The mixture A₂₀B in a one-dimensional trap, with contact forces

20 bosons A of mass 2 and one particle B of mass 1 move in ℝ, each with p²/2m + ½mx² (ħ = ω = 1). A pair at distance r has V = −0.2δ(r) for AA and V = 0.2δ(r) for AB. E is the ground-state energy.

Bounds, including those on the pairs' levels, are rounded outwards (lower ones down, upper ones up). The gap and percentages come from the printed numbers.

The total mass is 40 + 1 = 41. Post's identity makes H − 1/2 a sum of pair terms ½wp² + ½kr² + V, with k = mm′/41 and w = (m + m′)²/(41mm′). For gδ(r) the lowest level is η√(wk), where 2Γ(¾ − η/2)/Γ(¼ − η/2) = −γ and γ = g/(w³k)^¼.
pair | number | k | w | √(wk) | γ | η | level ≥
AA | 190 | 4/41 | 4/41 | 0.09756 | −2.050 | −2.0461 | −0.1997
AB | 20 | 2/41 | 9/82 | 0.07317 | 2.2318 | 1.1135 | 0.0814
So E ≥ 0.5 − 190 × 0.1997 + 20 × 0.0814 = −35.8150.

The internal kinetic energy of A₂₀ can be reshared, since any normalized mix of pᵢ − P/N, pⱼ − P′/N′ and two species' relative momentum is conjugate to r, with P and P′ their total momenta. A share s from N bosons of total mass M gives like pairs w = 4s/M, and n unlike pairs √w = Σ√(s(N − 1)²/Mn) + √((M + M′)²/41MM′n). A gives 0.999 (was 40/41) to AA and 0.001 (was 1/41) to AB (10 ms to optimize).
pair | w, rounded down | √(wk) | γ | η | level ≥
AA | 0.999 × 1/10 ≥ 0.099900 | 0.09872 | −2.0139 | −1.9709 | −0.1946
AB | [√(0.001 × 361/800) + √(41/800)]² ≥ 0.061319 | 0.05469 | 3.454 | 1.2216 | 0.0668
Now E ≥ 0.5 − 190 × 0.1946 + 20 × 0.0668 = −35.1380.

From above take exp(−½Σar²), with a = 0.54 for AA and 0.017 for AB. A pair has ⟨r²⟩ = (1/2)R and ⟨δ⟩ = 1/√(πR), where R is its resistance in a network of conductances a. Modes within A have stiffness 20 × 0.54 + 1 × 0.017 = 10.817. Energies are rounded up.
pair | R | (1/4)a(1/m + 1/m′) | (1/4)kR | ⟨V⟩ | all such pairs
AA | 2/10.817 ≈ 0.1849 | 0.1350 | 0.0046 | −0.2624 | −23.3320
AB | (19/20)/10.817 + 1/0.3400 ≈ 3.029 | 0.0064 | 0.0370 | 0.0649 | 2.1660
With the centre of mass, E ≤ −20.6660.

So −35.1380 ≤ E ≤ −20.6660. The gap 14.4720 is 28% of the trial state's Σ|⟨V⟩| = 51.2, and resharing closed 4% of Post's. Gaussians of the unrounded widths overshoot the reshared levels by totals of 13.6567 for AA and 0.8032 for AB, leaving 0.0121 for the trial state's extra kinetic energy and rounding. Attraction wins, as E is below the free 10.5. Without the trap this state has internal energy −22.780 or less, so some of the atoms bind by themselves.

Changing only AB gives:
V for AB | A's share to AB | Post | reshared | upper
−0.2δ(r) | 0.029 | −41.019 | −41.001 | −25.712
0.1δ(r) | 0.001 | −36.095 | −35.334 | −21.393
0.4δ(r) | 0.002 | −35.579 | −34.996 | −19.528